Bounds on ground-state correlations in the spinless t–V model on a chain with four-rings, pentagons and four sites per cell at n = 1/2

Spinless fermions move on an infinite one-dimensional lattice with sites A, B, C and D in each cell. Each cell's bonds, with the far end's cell offset in brackets, are of five types:
  α: A–C
  β: A–D
  γ: B–D
  δ: A–A(1)
  ζ: B–D(1), D–B(1)
Coordination numbers are 4 for A and D, 3 for B, and 1 for C.

  H = Σ_bonds [−t T_ij + V q_i q_j],

with T_ij = c†_i c_j + h.c. and q_i = n_i − ½. Here t = 1 and V = 3. There are n = 1/2 fermions per site, or 2 per cell, and e is the ground-state energy per site. What can be proved about ⟨q(B0) q(D0)⟩ and ⟨q(B0)⟩ and about other local means, in any ground state averaged over the translations and point symmetries of H? Sites are named by position, so B1 is site B of cell 1.

Bounds and proved ranges are rounded outwards (lower ends down, upper ends up). Percentages and ratios come from the printed numbers.

The state's expectation values (moments) have the given density, and obey four more kinds of constraint. Minimizing and maximizing a mean over all symmetric moments that do so is a semidefinite program, whose dual certifies the range.

Positivity: ⟨O†O⟩ ≥ 0 for every O on one bond, and for all linear combinations of the following. Operators are taken from windows: those of radius 0 to 2, counted in bonds, around the sites A0 B0 D0 hold 3, 10 and 18 sites. The largest supplies c_i. That of radius 1 supplies n_i; c†_i c_j; c_i c_j; q_i c_j. Here a pair i, j is a bond. Adjoints are included. Positivity is also imposed for all O on the sites A0 B0 C0 D0 A1 D1. These involve 722 moments and give e ≥ −1.2997.

Energy: a ground state lies below every trial state. Uncorrelated sites, filled at random, have energy 0. A Hartree–Fock state in a doubled cell (densities that differ by up to 0.64 on equivalent sites) gives e ≤ −1.1979. Matrix-product states of bond dimension 16 and 40 give e ≤ −1.2200 and −1.2212. So the moments' energy is held below −1.2212.

Stationarity: ⟨[H, O]⟩ = 0 for every number-conserving O. A search among O of low degree gave 19 independent equations with no new moments, raising the bound to −1.2976. Of five simple examples, the three most violated without stationarity follow.
O = q_k c†_i c_j − h.c., with i = A0, j = D0, k = C0, gives after merging equivalent terms
  2⟨q(A0) q(C0)⟩ + 0.75⟨T(A0,D0)⟩ − 2⟨q(C0) q(D0)⟩ + ⟨q(C0) T(A0,B0)⟩ − ⟨q(A0) T(C0,D0)⟩ + 2⟨q(C0) T(A0,B1)⟩ − 2⟨q(C0) T(D0,A1)⟩ − 3⟨q(B0) q(C0) T(A0,D0)⟩ + 6⟨q(C0) q(A1) T(A0,D0)⟩ − 6⟨q(C0) q(B1) T(A0,D0)⟩ = 0.
From the best trial state's unrounded means these terms are about −0.44088, 0.13739, −0.09836, 0.01478, 0.06605, 0.03306, −0.00680, 0.09828, −0.00456 and 0.20106, with sum 0.00002. Without stationarity, the moments found at the lowest and highest ⟨q(B0) q(D0)⟩ make it −0.22 and 0.17.
O = c†_i c_j − h.c., with i = D2, j = B1, gives after merging equivalent terms
  −2⟨q(B1)⟩ + 2⟨q(D1)⟩ − ⟨T(B1,A2)⟩ − ⟨T(B1,B2)⟩ + ⟨T(D1,D2)⟩ + ⟨T(D0,D2)⟩ − ⟨T(B1,B3)⟩ − 3⟨q(D1) T(B1,D2)⟩ + 3⟨q(A2) T(B1,D2)⟩ + 3⟨q(B2) T(B1,D2)⟩ − 3⟨q(D0) T(B1,D2)⟩ + 3⟨q(B1) T(D2,B3)⟩ = 0.
From the best trial state's unrounded means these terms are about 0.8587, 0.8331, 0.0032, −0.0779, −0.0690, −0.0304, −0.0351, −0.3688, −0.0106, −0.3845, −0.3506 and −0.3681, which cancel to four decimals.
O = c†_i c_j − h.c., with i = D0, j = A0, gives after merging equivalent terms
  −2⟨q(A0)⟩ + 2⟨q(D0)⟩ − ⟨T(A0,B0)⟩ + ⟨T(C0,D0)⟩ − 2⟨T(A0,B1)⟩ + 2⟨T(D0,A1)⟩ + 3⟨q(B0) T(A0,D0)⟩ − 3⟨q(C0) T(A0,D0)⟩ − 6⟨q(A1) T(A0,D0)⟩ + 6⟨q(B1) T(A0,D0)⟩ = 0.
From the best trial state's unrounded means these terms are about 0.18, 0.83, 0.01, −0.12, 0.01, −0.05, −0.22, −0.22, 0.03 and −0.45, which cancel to two decimals.

Stability: the state is a ground state of H − μN for some chemical potential μ, so ⟨O†[H − μN, O]⟩ ≥ 0. This is imposed for linear combinations of one-site operators from the window of radius 1. Since μ is unknown, they have to conserve N. For Hermitian O it is the sum rule ⟨[O, [H, O]]⟩ ≥ 0:
  O = q(B0) gives ⟨T(B0,D0)⟩ + 2⟨T(B0,D1)⟩ ≥ 0.

The table has the proved ranges as constraints are added, and then as some are weakened again.
constraints | ⟨q(B0) q(D0)⟩ | ⟨q(B0)⟩ | seconds
single bonds and energy | −0.250 to 0.250 | −0.500 to 0.500 | 0.1
positivity and energy | −0.246 to 0.000 | −0.480 to 0.480 | 4
+ stationarity | −0.244 to −0.002 | −0.451 to 0.452 | 4
+ stability | −0.244 to −0.002 | −0.451 to 0.452 | 4
all four, with the mean-field ceiling −1.1979 | −0.247 to 0.032 | −0.455 to 0.455 | 4
no energy ceiling | −0.250 to 0.250 | −0.500 to 0.500 | 4
no energy ceiling and no stability | −0.250 to 0.250 | −0.500 to 0.500 | 3
For ⟨q(B0) q(D0)⟩, stationarity narrows the range by 1.6%. With no ceiling it is 2.1 times as wide. For ⟨q(B0)⟩, stationarity narrows the range by 5.9%. With no ceiling it is 1.1 times as wide.

With all constraints, the proved ranges are these, beside uncertified values.
mean | bonds apart | proved range | best trial state | mean field
⟨q(B0)⟩ | 0 | −0.451 to 0.452 | −0.429 | −0.437
⟨q(A0)⟩ | 0 | −0.138 to 0.140 | −0.088 | −0.076
⟨q(C0)⟩ | 0 | −0.184 to 0.177 | 0.100 | 0.086
⟨q(D0)⟩ | 0 | −0.442 to 0.441 | 0.417 | 0.426
⟨T(B0,D0)⟩ | 1 | −0.138 to 0.705 | 0.254 | 0.254
⟨T(A0,D0)⟩ | 1 | −0.009 to 0.367 | 0.183 | 0.167
⟨T(B0,D1)⟩ | 1 | 0.047 to 0.602 | 0.283 | 0.272
⟨T(A0,A1)⟩ | 1 | −0.058 to 0.531 | 0.227 | 0.231
⟨T(A0,C0)⟩ | 1 | 0.168 to 0.944 | 0.796 | 0.690
⟨T(B0,B1)⟩ | 2 | −0.229 to 0.233 | 0.078 | 0.075
⟨q(B0) q(D0)⟩ | 1 | −0.244 to −0.002 | −0.198 | −0.202
⟨q(A0) q(D0)⟩ | 1 | −0.144 to 0.026 | −0.056 | −0.044
⟨q(A0) q(C0)⟩ | 1 | −0.247 to −0.104 | −0.220 | −0.223
⟨q(B0) q(D1)⟩ | 1 | −0.242 to −0.109 | −0.202 | −0.205
⟨q(A0) q(A1)⟩ | 1 | −0.233 to 0.032 | −0.075 | −0.089
⟨q(C0) q(D0)⟩ | 2 | −0.090 to 0.169 | 0.049 | 0.039

The ranges exclude none of the mean-field values. The energy itself is known to 6.3% of the 1.2212 gained over the uncorrelated sites: −1.2976 ≤ e ≤ −1.2212.